Solvable potentials from below for a Morse-like well

(a) A particle on the line has H = −d²/dx² + V with V = (1/4)e^(−3x) − 4e^(−2x) − 6e^(−x) (ħ²/2m = 1). E₀ < E₁ < … are its levels. Bound the first levels from below, each by its own solvable potential, and enclose the spacing E₁ − E₀.
(b) As in (a), with V = (1/2)e^(−3x) − 4e^(−2x) − 6e^(−x).

Bounds are rounded outwards (lower ones down, upper ones up). Percentages and bounds on E₁ − E₀ come from the rounded numbers as printed.

(a) Put y = e^(−x) > 0, so that y′ = −y and V = y³/4 − 4y² − 6y.

By the min–max principle, V ≥ V₀ + C everywhere puts each level at least C above the matching level of V₀. The best V₀ can differ for each n.

Level n = 0. The Morse potential V₀ = 16y²/9 − 116y/3 has levels eₙ = −(14 − n)² for n < 14, and a continuum from 0. Since
  V − V₀ + 67/8 = y³/4 − 52y²/9 + 98y/3 + 67/8 = (1/4)y(y − 35/3)² + (1/18)(y − 49/4)² + 11/288 ≥ 0
min–max gives E₀ ≥ −196 − 67/8 = −1635/8.

Level n = 1. With the same comparison to V₀ = 16y²/9 − 116y/3, min–max gives E₁ ≥ −169 − 67/8 = −1419/8.

Level n = 2. The Morse potential V₀ = 16y²/9 − 356y/9 has levels eₙ = −(43/3 − n)² for n < 43/3, and a continuum from 0. Since
  V − V₀ = y³/4 − 52y²/9 + 302y/9 = (1/4)y(y − 104/9)² + 14y/81 ≥ 0
min–max gives E₂ ≥ −1369/9.

Upper bounds. The eigenvalues of H on any two-dimensional subspace, its Ritz values, lie above E₀ and E₁ in turn. Take φ = y²⁰ e^(−2y) and the orthogonal χ = (y − 10)φ. Matrix elements are taken as (g, Hh) = ∫(g′h′ + Vgh). Averaging over the normalized φ², ⟨yⁿ⁺¹⟩/⟨yⁿ⟩ = (n + 40)/4, so ⟨y⟩ = 10, ⟨y²⟩ = 205/2, ⟨y³⟩ = 4305/4, ⟨y⁴⟩ = 185115/16 and ⟨y⁵⟩ = 2036265/16. Then
  (φ, Hφ) = ⟨y³/4 − 86y + 400⟩ = 4305/16 − 860 + 400 = −3055/16
  (φ, Hχ) = ⟨y⁴/4 − 5y³/2 − 88y² + 1280y − 4000⟩ = 185115/64 − 21525/8 − 9020 + 12800 − 4000 = −1165/64
  (χ, Hχ) = ⟨y⁵/4 − 5y⁴ − 65y³ + 2201y² − 17000y + 40000⟩ = 2036265/64 − 925575/16 − 279825/4 + 451205/2 − 170000 + 40000 = −24675/64
  ‖χ‖² = ⟨y² − 20y + 100⟩ = 205/2 − 200 + 100 = 5/2
The Ritz values solve (E + 3055/16)(E + 4935/32) = 271445/2048, so E₀ ≤ −11045/64 − √((1175/64)² + 271445/2048) < −194 and E₁ ≤ −11045/64 + √((1175/64)² + 271445/2048) < −150.

So −205 ≤ E₀ ≤ −194 and −178 ≤ E₁ ≤ −150, which gives 16 ≤ E₁ − E₀ ≤ 55. Numerically (not certified) the levels are −194.3, −151.3 and −113.7, so the lower bounds −205, −178 and −153 miss by 25%, 62% and 91% of the first spacing.

(b) Put y = e^(−x) > 0, so that y′ = −y and V = y³/2 − 4y² − 6y.

Level n = 0. The Morse potential V₀ = 9y²/4 − 51y/2 has levels eₙ = −(8 − n)² for n < 8, and a continuum from 0. Since
  V − V₀ + 63/80 = y³/2 − 25y²/4 + 39y/2 + 63/80 = (y − 63/10)²(y/2 + 9/560) + (19/560)(y − 21/10)² ≥ 0
min–max gives E₀ ≥ −64 − 63/80 = −5183/80.

Level n = 1. The Morse potential V₀ = 9y²/4 − 51y/2 has levels eₙ = −(8 − n)² for n < 8, and a continuum from 0. Since
  V − V₀ + 1 = y³/2 − 25y²/4 + 39y/2 + 1 = (1/2)y(y − 19/3)² + (1/12)(y − 10/3)² + 2/27 ≥ 0
min–max gives E₁ ≥ −49 − 1 = −50.

Level n = 2. With the same comparison to V₀ = 9y²/4 − 51y/2, min–max gives E₂ ≥ −36 − 1 = −37.

Upper bounds. Take φ = y¹⁰ e^(−2y) and the orthogonal χ = (y − 5)φ. Averaging over the normalized φ², ⟨yⁿ⁺¹⟩/⟨yⁿ⟩ = (n + 20)/4, so ⟨y⟩ = 5, ⟨y²⟩ = 105/4, ⟨y³⟩ = 1155/8, ⟨y⁴⟩ = 26565/32 and ⟨y⁵⟩ = 79695/16. Then
  (φ, Hφ) = ⟨y³/2 − 46y + 100⟩ = 1155/16 − 230 + 100 = −925/16
  (φ, Hχ) = ⟨y⁴/2 − 5y³/2 − 48y² + 340y − 500⟩ = 26565/64 − 5775/16 − 1260 + 1700 − 500 = −375/64
  (χ, Hχ) = ⟨y⁵/2 − 5y⁴ − 75y³/2 + 601y² − 2250y + 2500⟩ = 79695/32 − 132825/32 − 86625/16 + 63105/4 − 11250 + 2500 = −385/8
  ‖χ‖² = ⟨y² − 10y + 25⟩ = 105/4 − 50 + 25 = 5/4
The Ritz values solve (E + 925/16)(E + 77/2) = 28125/1024, so E₀ ≤ −1541/32 − √((309/32)² + 28125/1024) < −59.1 and E₁ ≤ −1541/32 + √((309/32)² + 28125/1024) < −37.1.

So −64.8 ≤ E₀ ≤ −59.1 and −50.0 ≤ E₁ ≤ −37.1, which gives 9.1 ≤ E₁ − E₀ ≤ 27.7. Numerically (not certified) the levels are −59.23, −37.55 and −21.01, so the lower bounds −64.8, −50.0 and −37.0 miss by 26%, 57% and 74% of the first spacing.